Tangent bounds for a 2D quantum dot with 10 spin-polarized electrons at coupling 4

In the 2D continuum and in oscillator units, 10 spin-polarized electrons have H = Σ (pᵢ² + rᵢ²)/2 + Σ 4/rᵢⱼ, with 45 pairs. Bound the lowest energy E.

Final and intermediate bounds are rounded outwards (lower ones down, upper ones up), with their coefficients rounded in the safe direction. Gaps come from the printed bounds.

1. No repulsion. The shells hold 1, 2, 3, 4, with 20 quanta in all, so E ≥ 20 + 10 = 30.

2. One tangent. 1/r is convex in r², so 1/r ≥ 3/(2d) − r²/(2d³) for any d > 0, which leaves a solvable oscillator. The sum of rᵢⱼ² is the particle number times the sum of squared distances from the centre of mass, so only the relative modes soften, to a frequency Ω. Here Ω² = 1 − 40/d³ and the constant is 270/d. Filling shells, the relative modes give at least 29Ω. At and near the optimized d:
d = 3.7: Ω = √(1 − 40/3.7³) ≥ 0.4585 and E ≥ 1 + 29·0.4585 + 270/3.7 ≥ 87.26
d = 4.6: Ω = √(1 − 40/4.6³) ≥ 0.7674 and E ≥ 1 + 29·0.7674 + 270/4.6 ≥ 81.95

3. A determinant. Fill the unit oscillator's orbitals, labelled by right and left circular quanta: (0,0) (1,0) (0,1) (2,0) (1,1) (0,2) (3,0) (2,1) (1,2) (0,3) for all spins parallel. The pair distribution follows from the form factors ⟨a|e^(ik·r)|b⟩, quoted without e^(−x/2), where x = k²/2. Each mode contributes the Laguerre polynomial Lₙ(y) on the diagonal, and the squared modulus (m!/n!)y^(n−m)[Lₘ^(n−m)(y)]² between m < n quanta, with y = x/2.
The diagonal form factors sum to 10 − 10x + 5x²/2 − x³/6, whose square is 100 − 200x + 150x² − 160x³/3 + 115x⁴/12 − 5x⁵/6 + x⁶/36.
Exchange removes the sum of all squared moduli, 10 + 10x² − 5x³ + 25x⁴/12 − x⁵/3 + x⁶/36.
Halving the rest, Σ⟨e^(ik·rᵢⱼ)⟩ = (45 − 100x + 70x² − 145x³/6 + 15x⁴/4 − x⁵/4)e^(−x). By Fourier transformation, xʲe^(−x) adds to ⟨rˢ⟩ the Gaussian's value times (−s/2)(1 − s/2)…(j − 1 − s/2).
In Σ⟨1/rᵢⱼ⟩ the powers of x count as 1, 1/2, 3/4, 15/8, … times √(π/2), which gives (45 − 50 + 105/2 − 725/16 + 1575/64 − 945/128)·√(π/2) ≤ 24.332.
No particle can lose a quantum, so the centre of mass is in its ground state, and the relative motion has the oscillator energy 20 + 9 = 29, half of it kinetic.

4. The upper bound. Stretching only the relative coordinates by t gives ⟨H⟩ ≤ 1 + 29/(2t²) + 29t²/2 + 97.328/t. At t = 1.6, E ≤ 104.62.

Result: 87.26 ≤ E ≤ 104.62. The gap is 23.3% of the trial energy's rise above step 1, 74.62. The trial state's pairs have an rms distance of 1.6·√(10·29/45) ≈ 4.06 and a mean 1/r of 0.338, where step 2's tangent at d = 3.7 credits them with 0.243.

The single tangent and the same determinant at other couplings, with gaps relative to the upper bound's rise above 30:
Coupling 0.8: 43.405 ≤ 1 + 29·√(1 − 8/2.8³) + 54/2.8 ≤ E ≤ 1 + (29/2)(1.15² + 1/1.15²) + 19.4656/1.15 ≤ 48.067, a gap of 25.8%
Coupling 2.4: 66.80 ≤ 1 + 29·√(1 − 24/3.3³) + 162/3.3 ≤ E ≤ 1 + (29/2)(1.4² + 1/1.4²) + 58.3968/1.4 ≤ 78.53, a gap of 24.2%
Coupling 6: 110.21 ≤ 1 + 29·√(1 − 60/4.1³) + 405/4.1 ≤ E ≤ 1 + (29/2)(1.8² + 1/1.8²) + 145.992/1.8 ≤ 133.57, a gap of 22.6%
Coupling 10: 150.59 ≤ 1 + 29·√(1 − 100/4.8³) + 675/4.8 ≤ E ≤ 1 + (29/2)(2.1² + 1/2.1²) + 243.32/2.1 ≤ 184.10, a gap of 21.7%
Coupling 20: 234.50 ≤ 1 + 29·√(1 − 200/5.9³) + 1350/5.9 ≤ E ≤ 1 + (29/2)(2.6² + 1/2.6²) + 486.64/2.6 ≤ 288.34, a gap of 20.8%

Second case. 10 spin-polarized electrons have H = Σ (pᵢ² + rᵢ²)/2 + Σ 1/(2rᵢⱼ), with 45 pairs.

1. No repulsion. As in the last case.

2. One tangent. Here Ω² = 1 − 5/d³ and the constant is 33.75/d. Filling shells, the relative modes give at least 29Ω. At and near the optimized d:
d = 2.5: Ω = √(1 − 5/2.5³) ≥ 0.8246 and E ≥ 1 + 29·0.8246 + 33.75/2.5 ≥ 38.413
d = 2.7: Ω = √(1 − 5/2.7³) ≥ 0.8636 and E ≥ 1 + 29·0.8636 + 33.75/2.7 ≥ 38.544
d = 3.4: Ω = √(1 − 5/3.4³) ≥ 0.9342 and E ≥ 1 + 29·0.9342 + 33.75/3.4 ≥ 38.018

3. A determinant. As in the last case.

4. The upper bound. Stretching only the relative coordinates by t gives ⟨H⟩ ≤ 1 + 29/(2t²) + 29t²/2 + 12.166/t. At t = 1.1, E ≤ 41.589.

Result: 38.544 ≤ E ≤ 41.589. The gap is 26.3% of the trial energy's rise above step 1, 11.589. The trial state's pairs have an rms distance of 1.1·√(10·29/45) ≈ 2.79 and a mean 1/r of 0.492, where step 2's tangent at d = 2.7 credits them with 0.358.

The single tangent and the same determinant at other couplings, with gaps relative to the upper bound's rise above 30:
Coupling 0.1: 31.7590 ≤ 1 + 29·√(1 − 1/2.6³) + 6.75/2.6 ≤ E ≤ 1 + (29/2)(1.02² + 1/1.02²) + 2.4332/1.02 ≤ 32.4083, a gap of 27.0%
Coupling 0.3: 35.201 ≤ 1 + 29·√(1 − 3/2.65³) + 20.25/2.65 ≤ E ≤ 1 + (29/2)(1.06² + 1/1.06²) + 7.2996/1.06 ≤ 37.084, a gap of 26.6%
Coupling 0.75: 42.610 ≤ 1 + 29·√(1 − 7.5/2.8³) + 50.625/2.8 ≤ E ≤ 1 + (29/2)(1.15² + 1/1.15²) + 18.249/1.15 ≤ 47.010, a gap of 25.9%
Coupling 1.25: 50.377 ≤ 1 + 29·√(1 − 12.5/3³) + 84.375/3 ≤ E ≤ 1 + (29/2)(1.23² + 1/1.23²) + 30.415/1.23 ≤ 57.249, a gap of 25.2%
Coupling 2.5: 68.15 ≤ 1 + 29·√(1 − 25/3.34³) + 168.75/3.34 ≤ E ≤ 1 + (29/2)(1.4² + 1/1.4²) + 60.83/1.4 ≤ 80.27, a gap of 24.1%